Exactly solvable pieces for the spin-3/2 Heisenberg model on the breathing kagome lattice, J = (1, 1/2)

Spins 3/2 sit on the infinite breathing kagome lattice. Its 2D cell has three sites (A1 to A3), and A2(1,−1) is A2 shifted by (1,−1) cells. Each cell's six bonds form two symmetry classes:
class 1, J₁ = 1: A1–A2, A1–A3, A2–A3 (making triangles)
class 2, J₂ = 1/2: A1–A2(1,−1), A1–A3(0,−1), A2–A3(−1,0) (making triangles)
H = Σ J Sᵢ·Sⱼ counts each bond once, with ħ = 1. Bound the ground-state energy per site, e.

Decimal bounds are rounded outwards (lower ones down, upper ones up). Gaps and percentages come from the printed numbers.

Let cₖ be the mean of ⟨S·S⟩ over class k. The classes have 1 and 1 bonds per site, so e = c₁ + (1/2)c₂. An operator inequality on a small piece, averaged over its symmetry copies, constrains c₁ and c₂ in any state. Minimizing e under such constraints gives a lower bound. A piece's sites are numbered as listed, and a sum of spins shares its letter with its quantum number.

Single bonds allow −15/4 ≤ c₁, c₂ ≤ 9/4, so e ≥ −45/8, with the optimum c = (−15/4, −15/4).

Stars.
(a) On the three-arm star {A1, A2, A3, A3(0,−1)}, K = S₂+S₃+S₄ and T = S₁+K give S₁·K = (1/2)T(T+1) − (1/2)K(K+1) − 15/8, with minimum −33/4 at (K, T) = (9/2, 3) (next −27/4 at (7/2, 2), then −21/4 at (5/2, 1)). Its bonds 1–2, 1–3 (class 1) and 1–4 (class 2) give 2c₁ + c₂ ≥ −33/4, which the last optimum's −45/4 violates.
By (a), e = (1/2)(2c₁ + c₂) ≥ −33/8, now at c = (−3, −9/4).

Simplices.
(b) On the triangle {A1, A3(0,−1), A2(1,−1)}, T = S₁+S₂+S₃ gives S₁·S₂ + S₁·S₃ + S₂·S₃ = (1/2)T(T+1) − 45/8, with minimum −21/4 at T = 1/2 (next −15/4 at 3/2, then −5/4 at 5/2). Its three bonds of class 2 give 3c₂ ≥ −21/4, which the last optimum's −27/4 violates.
(c) The triangle {A1, A2, A3} has the levels of (b). Its three bonds of class 1 give 3c₁ ≥ −21/4, which the last optimum's −9 violates.
By (b) and (c), e = (1/6)(3c₂) + (1/3)(3c₁) ≥ −7/8 − 7/4 = −21/8, now at c = (−7/4, −7/4).

Pieces with weighted inner bonds.
(d) On the bow tie {A1, A2, A3, A3(0,−1), A2(1,−1)}, K = S₂+S₃, L = S₄+S₅, M = K+L and T = S₁+M give 4S₁·M + 3S₄·S₅ + 3S₂·S₃ = 2T(T+1) − 2M(M+1) + (3/2)L(L+1) + (3/2)K(K+1) − 30, with minimum −69/2 at (K, L, M, T) = (1, 1, 2, 1/2), (1, 2, 3, 3/2) and (2, 2, 4, 5/2) (next −63/2), up to swapping like groups of sites. Its bonds 1–2, 1–3, 2–3 (class 1) and 1–4, 1–5, 4–5 (class 2), counted with their weights, give 11c₁ + 11c₂ ≥ −69/2, which the last optimum's −77/2 violates.
By (c) and (d), e = (1/6)(3c₁) + (1/22)(11c₁ + 11c₂) ≥ −7/8 − 69/44 = −215/88, now at c = (−7/4, −61/44).

Trial states give upper bounds.
Point the spins in a plane, with A1 at 0°, A2 at 120°, A3 at 240° in every cell. Then c₁ = (9/4)cos 120° and c₂ = (9/4)cos 120°, so e ≤ −27/16 = −1.6875.
Or isolate the triangle {A1, A2, A3}, repeated in every cell. Rotation-averaged ground states make all other bonds vanish. On {A1, A2, A3}, the levels are those of (b). So e ≤ (−21/4)/3 = −7/4 = −1.75.

Each row keeps the pieces above it, except in the last column. Gaps run from the exact fractions above to the −7/4 of the product of pieces, relative to its magnitude.
pieces added | inequalities kept for these pieces (the strongest for each left side) | e ≥ | gap | e ≥ from these and single bonds
single bonds | 4 | −5.6250 | 221% | −5.6250
stars | 5 | −4.1250 | 136% | −4.1250
simplices | 2 | −2.6250 | 50% | −2.6250
pieces with weighted inner bonds | 44 | −2.4432 | 40% | −2.5432
The last column also rests on:
  5c₁ ≥ −39/4, from weights 2 (1–2, 1–3) and 1 (2–3) on the triangle {A1, A2, A3}
  for pieces with weighted inner bonds, e = (1/10)(5c₁) + (1/22)(11c₁ + 11c₂) ≥ −39/40 − 69/44 = −1119/440
Of the inequalities kept in all rows together, 46 aren't printed above, as no bound in the table needs them.

So −2.4432 ≤ e ≤ −1.7500. The product of pieces, with c = (−7/4, 0), leaves slack 0 in (c) and 61/4 in (d). Multiplied by 1/6 and 1/22, that is 0% and 100% of the gap of 61/88. With e ≤ −7/4, single bonds and the lettered inequalities force −1.750 ≤ c₁ ≤ −0.875; −1.750 ≤ c₂ ≤ 0.000.

Varying J₂ alone needs no new inequality. The bound is then a broken line:
J₂ | optimal c | e ≥
0 to 1 | (−7/4, −61/44) | −7/4 − (61/44)J₂
1 to 2 | (−61/44, −7/4) | −61/44 − (7/4)J₂